Contact forces on a line: energy bounds for AABBC with masses 4 : 1 : 4

Particles on a continuous line, at zero total momentum, have H = Σpᵢ²/2mᵢ − Σgᵢⱼ δ(xᵢ − xⱼ), with ħ = 1, masses m_A = 4, m_B = 1 and m_C = 4, and couplings g_AA = 2, g_AB = 3, g_AC = 4, g_BB = 3 and g_BC = 1. Like particles are bosons. Bound the bottom E of the spectrum of AABBC, and test its stability.

Bounds given as decimals are rounded outwards (lower ones down, upper ones up), and decimal values of ε down. Percentages come from the printed numbers.

Pairs. If the kinetic energy is shared out as Σaᵢⱼpᵢⱼ², with pᵢⱼ conjugate to xᵢ − xⱼ, each attractive pair contributes at least −g²/4a. With μ the reduced mass, the naive a = 1/(8μ) drops the pairs' overall motion, and Hall and Post's a = (mᵢ + mⱼ)/(2μΣm) does not. Their optimized version also mixes spectators' momenta into each pᵢⱼ (particles are numbered alphabetically). Percentages are gaps to the best upper bound, relative to its size.
The attractive pairs AA, AB, AC, BB and BC get a = (1/16, 5/32, 1/16, 1/4, 5/32) and E ≥ −16 + 4 × (−72/5) + 2 × (−64) − 9 + 2 × (−8/5) = −1069/5 (140%), or a = (1/7, 25/112, 1/7, 1/7, 25/112) and E ≥ −7 + 4 × (−252/25) + 2 × (−28) − 63/4 + 2 × (−28/25) ≥ −121.31 (36%). With p₁₂ = (p₁ − p₂)/2, p₁₃ = (p₁ − p₃)/2 + (79/244)p₂ + (17/61)p₄ + (87/244)p₅, p₁₅ = (p₁ − p₅)/2 − (3/37)p₂ + (1/37)(p₃ + p₄), p₃₄ = (p₃ − p₄)/2 and p₃₅ = (p₃ − p₅)/2 − (85/248)(p₁ + p₂) − (33/124)p₄, the shares can be a = (0.098772, 0.24307, 0.17922, 0.31298, 0.083022), rounded down, and E ≥ −105.01 (18%).

Orderings. Cut space into the orderings of the particles, and split each contact's g into shares y and y′ for the two orderings that meet there. In one ordering, give the particles numbers u that step up by y from left to right. Completing the squares |∂ᵢΨ + 2mᵢuᵢΨ|², with Σmu shifted to 0, absorbs those shares and leaves the energy ε = −2[Σmu² − (Σmu)²/Σm], so E ≥ min ε. One choice is y = g/2. Another is Barta's, 2mᵢuᵢ = −∂ᵢ ln ψ for ψ = exp(−Σκᵢⱼ|xᵢ − xⱼ|) with κ = μg, and then ε is ψ's local energy. Mirror images are counted together.
Here κ = 4 (AA), 12/5 (AB), 8 (AC), 3/2 (BB) and 4/5 (BC).
ordering | ε for y = g/2 | 2mu from ψ | its ε
AABBC | −2757/28 | −84/5, −44/5, 5/2, 11/2, 88/5 | −101.93
AABCB | −335/7 | −84/5, −44/5, 5/2, 16, 71/10 | −105.29
AACBB | −275/4 | −84/5, −44/5, 72/5, 41/10, 71/10 | −104.49
ABABC | −775/7 | −84/5, −23/10, −4, 11/2, 88/5 | −93.77
ABACB | −838/7 | −84/5, −23/10, −4, 16, 71/10 | −97.13
ABBAC | −5221/28 | −84/5, −23/10, 7/10, 4/5, 88/5 | −76.97
ABBCA | −3589/28 | −84/5, −23/10, 7/10, 8/5, 84/5 | −73.77
ABCAB | −614/7 | −84/5, −23/10, 0, 12, 71/10 | −81.13
ABCBA | −65 | −84/5, −23/10, 0, 23/10, 84/5 | −1517/20
ACABB | −3589/28 | −84/5, −8/5, 36/5, 41/10, 71/10 | −75.69
ACBAB | −607/7 | −84/5, −8/5, −7/10, 12, 71/10 | −1581/20
BAABC | −390/7 | −71/10, −12, −4, 11/2, 88/5 | −1981/20
BAACB | −439/7 | −71/10, −12, −4, 16, 71/10 | −102.41
BABAC | −943/7 | −71/10, −12, 7/10, 4/5, 88/5 | −329/4
BACAB | −113 | −71/10, −12, 0, 12, 71/10 | −86.41
BBAAC | −2341/28 | −71/10, −41/10, −36/5, 4/5, 88/5 | −78.89
Halving is limited by ABBAC, where u = (0, 3/2, 3, 9/2, 13/2) and E ≥ −2[1045/4 − (97/2)²/14] = −5221/28 (110%). Barta's choice is limited by AABCB, and gives E ≥ −105.29 (18%).

Best shares. Maximizing min ε, with y + y′ ≥ g at each contact, is a convex problem, whose solution is rounded here. The last column compares its multipliers with the orderings' probabilities in the best one-term trial state, each rounded so that they add up to 1.
ordering | y | ε | probability
AABBC | 1, 2.016, 1.5, −0.441 | −89.17 | 0.019 / 0.017
AABCB | 1, 2.245, 0.534, 1.441 | −89.14 | 0.050 / 0.044
AACBB | 1, 2.488, 0.466, 1.5 | −89.16 | 0.095 / 0.088
ABABC | 0.892, 0.984, 2.765, −0.369 | −89.18 | 0.023 / 0.023
ABACB | 1.087, 0.755, 2.182, 1.369 | −89.13 | 0.061 / 0.058
ABBAC | 0.926, 1.5, 0.235, 1.929 | −89.12 | 0.024 / 0.026
ABBCA | 1.097, 1.5, −0.043, 2.071 | −89.15 | 0.024 / 0.028
ABCAB | 1.272, 0.856, 1.818, 1.741 | −89.17 | 0.064 / 0.067
ABCBA | 1.259, 1.043, 1.043, 1.259 | −89.14 | 0.012 / 0.014
ACABB | 1.797, 1.512, 1.184, 1.5 | −89.15 | 0.106 / 0.116
ACBAB | 1.962, 0.144, 1.816, 1.903 | −89.14 | 0.062 / 0.067
BAABC | 2.108, 1, 2.738, −0.198 | −89.14 | 0.057 / 0.055
BAACB | 1.913, 1, 2.351, 1.198 | −89.17 | 0.156 / 0.141
BABAC | 2.074, 1.571, 0.262, 2.038 | −89.18 | 0.062 / 0.064
BACAB | 1.728, 1.649, 1.649, 1.728 | −89.13 | 0.084 / 0.082
BBAAC | 1.5, 1.429, 1, 2.203 | −89.16 | 0.101 / 0.110
So E ≥ −89.18, and with six decimals in y, E ≥ −89.15 (0.28%, 0.1 s).

Upper bounds. The state exp(−Σ c × gap between neighbours) is continuous if each rate c depends only on the two groups that the gap separates, and an ordering then has weight Π1/c, as does its mirror image.
Barta's ψ has c = 84/5 (A|ABBC), 71/10 (B|AABC), 88/5 (C|AABB), 128/5 (AA|BBC), 191/10 (AB|ABC), 92/5 (AC|ABB), 56/5 (BB|AAC) and 231/10 (BC|AAB), and the weighted mean of its unrounded ε gives E ≤ −88.48. Rates (17, 7, 18, 25, 19, 19, 11, 22) give −88.63, and a sum of six such terms gives −88.90 (12 s).

Result. The same method bounds the fragments, whose energies are the break-up thresholds. For the whole cluster, −89.15 ≤ E ≤ −88.90. The thresholds obey E(AABC) ≥ −62.70, E(AAC) + E(BB) ≥ −48.22, E(AABB) ≥ −35.19 and E(ABBC) ≥ −34.86, and the rest are no lower than the last, so AABBC is stable by at least 26.